A Schur complement for the spin-1/2 XXZ model on a graph of six sites and ten bonds

The bonds ⟨ij⟩ are 1–2, 1–3, 1–4, 2–4, 2–5, 3–4, 3–5, 3–6, 4–5, 5–6. H = Σ J [Δ SᵢᶻSⱼᶻ − SᵢˣSⱼˣ − SᵢʸSⱼʸ], in the sector whose total Sᶻ is N below its maximum. Enclose the lowest eigenvalue E₀ for
  (a) N = 3; J = 4; Δ = 1
  (b) N = 3; J = 4; Δ = 2
  (c) N = 3; J = 8 on 1–3, 2–5, 4 on 3–4, 4–5 and 16 elsewhere; Δ = 2

Bounds, including intermediate ones, are rounded outwards (lower ones down, upper ones up). Percentages come from the rounded numbers as printed.

(a) No off-diagonal element is positive, so by Perron–Frobenius some ground state is nonnegative and has every symmetry. Up to the site permutation (1 2)(3 5), and flipping all spins, the amplitudes (with their weights) are ψ₁ on ↓↓↓↑↑↑ (4), ψ₂ on ↓↓↑↓↑↑ (2), ψ₃ on ↓↓↑↑↑↓ (2), ψ₄ on ↓↑↓↓↑↑ (4), ψ₅ on ↓↑↓↑↓↑ (4), ψ₆ on ↓↑↑↓↓↑ (4). The weight w counts the configurations that share an amplitude. H is symmetric for the squared norm Σ wψ², and ⟨H⟩ = Σ wψ(Hψ)/Σ wψ². On the amplitudes, H acts as
  (Hψ)₁ = −4ψ₁ − 2ψ₂ − 2ψ₃ − 2ψ₄ − 2ψ₅ − 2ψ₆
  (Hψ)₂ = −4ψ₁ + 2ψ₂ − 4ψ₆
  (Hψ)₃ = −4ψ₁ − 2ψ₃ − 4ψ₅ − 4ψ₆
  (Hψ)₄ = −2ψ₁ − 4ψ₅ − 4ψ₆
  (Hψ)₅ = −2ψ₁ − 2ψ₃ − 4ψ₄ − 6ψ₅ − 4ψ₆
  (Hψ)₆ = −2ψ₁ − 2ψ₂ − 2ψ₃ − 4ψ₄ − 4ψ₅ − 4ψ₆

Single out ψ₅, which has the lowest diagonal entry. Call its index a, and write Hₐₖ for the coefficient of ψₖ in (Hψ)ₐ. The block Q of the other amplitudes has no positive off-diagonal element. So for any positive vector u, it exceeds the diagonal matrix of the ratios dₖ = (Qu)ₖ/uₖ by a sum of squares. Eliminating those amplitudes then proves H ≥ E, if E is below every dₖ and Σₖ HₐₖHₖₐ/(dₖ − E) ≤ Hₐₐ − E. With u = (1, …, 1) the ratios are −12, −6, −10, −6, −14, and E = −16.4 passes:
  4/(−12 + 16.4) + 8/(−10 + 16.4) + 16/(−6 + 16.4) + 16/(−14 + 16.4) ≤ 10.3643 ≤ −6 + 16.4 = 10.4.

With u = (7, 4, 8, 6, 9) the ratios are −82/7, −14, −10, −25/3, −98/9, and E = −15.04 passes:
  4/(−82/7 + 15.04) + 8/(−10 + 15.04) + 16/(−25/3 + 15.04) + 16/(−98/9 + 15.04) ≤ 9.0302 ≤ −6 + 15.04 = 9.04.

For an upper bound, ψ = (7, 4, 8, 6, 10, 9) has Hψ = (−102, −56, −120, −90, −150, −138) and ⟨H⟩ = (−2856 − 448 − 1920 − 2160 − 6000 − 4968)/(196 + 32 + 128 + 144 + 400 + 324) = −2294/153 ≤ −14.9934. Second-order perturbation theory, Hₐₐ − Σₖ HₐₖHₖₐ/(Hₖₖ − Hₐₐ), gives −6 − 2 − 2 − 8/3 − 8 ≈ −20.667, provably too low.

Hence −15.04 ≤ E₀ ≤ −14.9934, a gap of 0.42% of the trial energy's depth below the best unsymmetrized configuration (at −4). Numerically (uncertified) E₀ ≈ −14.9997, so the lower bound has 86% of the slack.

(b) Now
  (Hψ)₁ = −6ψ₁ − 2ψ₂ − 2ψ₃ − 2ψ₄ − 2ψ₅ − 2ψ₆
  (Hψ)₂ = −4ψ₁ + 4ψ₂ − 4ψ₆
  (Hψ)₃ = −4ψ₁ − 4ψ₃ − 4ψ₅ − 4ψ₆
  (Hψ)₄ = −2ψ₁ − 4ψ₅ − 4ψ₆
  (Hψ)₅ = −2ψ₁ − 2ψ₃ − 4ψ₄ − 10ψ₅ − 4ψ₆
  (Hψ)₆ = −2ψ₁ − 2ψ₂ − 2ψ₃ − 4ψ₄ − 4ψ₅ − 8ψ₆

Single out ψ₅. With u = (1, …, 1) the ratios are −14, −4, −12, −6, −18, and E = −20.22 passes:
  4/(−14 + 20.22) + 8/(−12 + 20.22) + 16/(−6 + 20.22) + 16/(−18 + 20.22) ≤ 9.9488 ≤ −10 + 20.22 = 10.22.

With u = (6, 3, 7, 5, 9) the ratios are −14, −16, −88/7, −48/5, −124/9, and E = −18.07 passes:
  4/(−14 + 18.07) + 8/(−88/7 + 18.07) + 16/(−48/5 + 18.07) + 16/(−124/9 + 18.07) ≤ 8.0545 ≤ −10 + 18.07 = 8.07.

For an upper bound, ψ = (6, 3, 8, 5, 11, 10) has Hψ = (−110, −52, −140, −96, −198, −178) and ⟨H⟩ = (−2640 − 312 − 2240 − 1920 − 8712 − 7120)/(144 + 18 + 128 + 100 + 484 + 400) ≤ −18.0094. Second-order perturbation theory gives −10 − 1 − 4/3 − 8/5 − 8 ≈ −21.933, provably too low.

Hence −18.07 ≤ E₀ ≤ −18.0094, a gap of 0.61% of the trial energy's depth below the best unsymmetrized configuration (at −8). Numerically E₀ ≈ −18.0192, so the lower bound has 84% of the slack.

(c) Now
  (Hψ)₁ = −24ψ₁ − 2ψ₂ − 8ψ₃ − 8ψ₄ − 4ψ₅ − 8ψ₆
  (Hψ)₂ = −4ψ₁ + 36ψ₂ − 8ψ₆
  (Hψ)₃ = −16ψ₁ − 20ψ₃ − 16ψ₅ − 8ψ₆
  (Hψ)₄ = −8ψ₁ − 8ψ₄ − 10ψ₅ − 16ψ₆
  (Hψ)₅ = −4ψ₁ − 8ψ₃ − 10ψ₄ − 28ψ₅ − 10ψ₆
  (Hψ)₆ = −8ψ₁ − 4ψ₂ − 4ψ₃ − 16ψ₄ − 10ψ₅ − 24ψ₆

Single out ψ₅. With u = (1, …, 1) the ratios are −50, 24, −44, −32, −56, and E = −60.93 passes:
  16/(−50 + 60.93) + 128/(−44 + 60.93) + 100/(−32 + 60.93) + 100/(−56 + 60.93) ≤ 32.7650 ≤ −28 + 60.93 = 32.93.

With u = (8, 2, 10, 7, 10) the ratios are −103/2, −20, −204/5, −40, −232/5, and E = −56.18 passes:
  16/(−103/2 + 56.18) + 128/(−204/5 + 56.18) + 100/(−40 + 56.18) + 100/(−232/5 + 56.18) ≤ 28.1468 ≤ −28 + 56.18 = 28.18.

For an upper bound, ψ = (7, 1, 9, 6, 9, 9) has Hψ = (−398, −64, −508, −338, −502, −498) and ⟨H⟩ = (−11144 − 128 − 9144 − 8112 − 18072 − 17928)/(196 + 2 + 162 + 144 + 324 + 324) = −4033/72 ≤ −56.0138. Second-order perturbation theory gives −28 − 4 − 16 − 5 − 25 = −78, provably too low.

Hence −56.18 ≤ E₀ ≤ −56.0138, a gap of 0.52% of the trial energy's depth below the best unsymmetrized configuration (at −24). Numerically E₀ ≈ −56.0230, so the lower bound has 94% of the slack.